Confining the equilibrium size of ²Σ⁺ in three electrons on charges 1, 1, 1/2 and 1/2 (line)

Three electrons move in the continuum around fixed point charges: X(1), X(2), X(3) and X(4) lie on a line in that order, with spacing R. In atomic units Ĥ = h₁ + h₂ + h₃ + 1/r₁₂ + 1/r₁₃ + 1/r₂₃ + C/R, with h = −∇²/2 − 1/r_X(1) − 1/r_X(2) − (1/2)/r_X(3) − (1/2)/r_X(4). Here C/R is the centres' exact repulsion, so C is (1/4)/1 + (1/2)/1 + 1/1 + 2·(1/2)/2 + (1/2)/3 ≈ 2.417. The point group is C∞v, of whose rotations about the z axis only multiples of 45° are used to sort the states. E(R) is the lowest level in ²Σ⁺ (totally symmetric). Where is its minimum, with the shape held fixed?

Bounds are rounded outwards (lower ones down, upper ones up), C is rounded down in the bound for small R, and each chord's constant term comes from its rounded slope. Gaps and percentages come from the printed numbers, and the gaps are rounded up.

At each size, h is replaced by certified lower bounds on its levels, and 1/r₁₂ by the smaller (Q r₁₂ Q)⁻¹ on a set Q of orbital pairs. That is Bazley's lower bound on E, and it also gives a ρ below the next level. A normalized ψ of K correlated Gaussians gives the upper bound λ, with residual r = (Ĥ − λ)ψ. For a shift c that makes Ĥ + c positive, (Ĥ − E)(Ĥ − ρ)/(Ĥ + c) ≥ 0. This weighted form of Temple's inequality puts E within the gap μ(ρ + c)/(ρ − λ) of λ, for a certified μ ≥ ⟨r|(Ĥ + c)⁻¹|r⟩, rounded up far enough to cover the rounding of λ. An uncertified scan with a small basis locates the well and guides the choice of sizes. At R = 1.73, where ρ = −1.282 and c = 6.204:

K | λ | weighted gap
16 | −1.358 | 0.0289·4.922/0.076 ≤ 1.872
32 | −1.371 | 0.0140·4.922/0.089 ≤ 0.775
64 | −1.376 | 0.00536·4.922/0.094 ≤ 0.281
128 | −1.3787 | 0.00157·4.922/0.0967 ≤ 0.0800
256 | −1.3793 | 0.000414·4.922/0.0973 ≤ 0.0210

The well's lowest upper bound is U = −1.3793, at R = 1.73. Other sizes, each with its own c, can do with fewer Gaussians where they lie well above that:

R | Bazley | ρ | K | λ | weighted gap | best lower bound L | seconds
0.4 | 0.8167 | 0.816 | 16 | 0.930 | no bound | 0.8167 | 20
0.9 | −1.1198 | −1.044 | 256 | −1.0772 | 0.000497·6.571/0.0332 ≤ 0.0984 | −1.1198 | 170
1.35 | −1.3771 | −1.256 | 256 | −1.3449 | 0.000434·5.454/0.0889 ≤ 0.0267 | −1.3716 | 160
1.73 | −1.4053 | −1.282 | 256 | −1.3793 | 0.000414·4.922/0.0973 ≤ 0.0210 | −1.4003 | 190
2.4 | −1.3613 | −1.275 | 256 | −1.3413 | 0.000466·3.859/0.0663 ≤ 0.0272 | −1.3613 | 150
3.5 | −1.2713 | −1.234 | 128 | −1.257 | 0.00186·3.736/0.023 ≤ 0.303 | −1.2713 | 48
6.5 | −1.1892 | −1.189 | 16 | −1.173 | no bound | −1.1892 | 19
13 | −1.1873 | −1.189 | 64 | −1.145 | no bound | −1.1873 | 26

Scaling lengths by R turns R²Ĥ into a kinetic energy plus R times a fixed potential, so R²E is concave and lies above its chords. Between sizes a and b, R²(E − U) is therefore at least its own chord less |U|(R − a)(b − R). Give each size with L > U the reach w = R√((L − U)/|U|), rounded down. By Cauchy–Schwarz, E stays above U between two sizes whose reaches add up to more than the step between them:

R | L − U | w | w + next w, against the step
0.4 | 2.1960 | 0.504 | 0.894 > 0.5
0.9 | 0.2595 | 0.39 | 0.49 > 0.45
1.35 | 0.0077 | 0.1 | —
1.73 | −0.0210 | no reach | —
2.4 | 0.0180 | 0.274 | 1.253 > 1.1
3.5 | 0.1080 | 0.979 | 3.389 > 3
6.5 | 0.1901 | 2.41 | 7.26 > 6.5
13 | 0.1920 | 4.85 | —

For small R, uniting the centres and dropping the electrons' repulsion (each at least a 1s level, charge 3) gives E ≥ −13.5 + 2.4166/R, which is at least 10.66 up to R = 0.1. Its reach there is 0.295, and 0.799 > 0.3 joins it to R = 0.4. Over R ≤ 13, then, E is lowest between R = 1.35 and 2.4 (±28%), which proves a local minimum. The chords there, rounded down to R²E ≥ 3.5085 − 4.4506R and 5.2340 − 5.4480R, keep E above −1.412 and −1.418, so that minimum is in [−1.418, −1.3793]. Reaching R = 13 from there costs at least 0.1920. The minimum is between 0.2543 and 0.293 below separated centres with one 1s electron on a charge 1, one 1s electron on another charge 1 and one 1s electron on a charge 1/2 (−1/2 − 1/2 − 1/8 = −1.125), a depth known to ±7.1%. Other ways of breaking up, or of changing shape, may lie lower.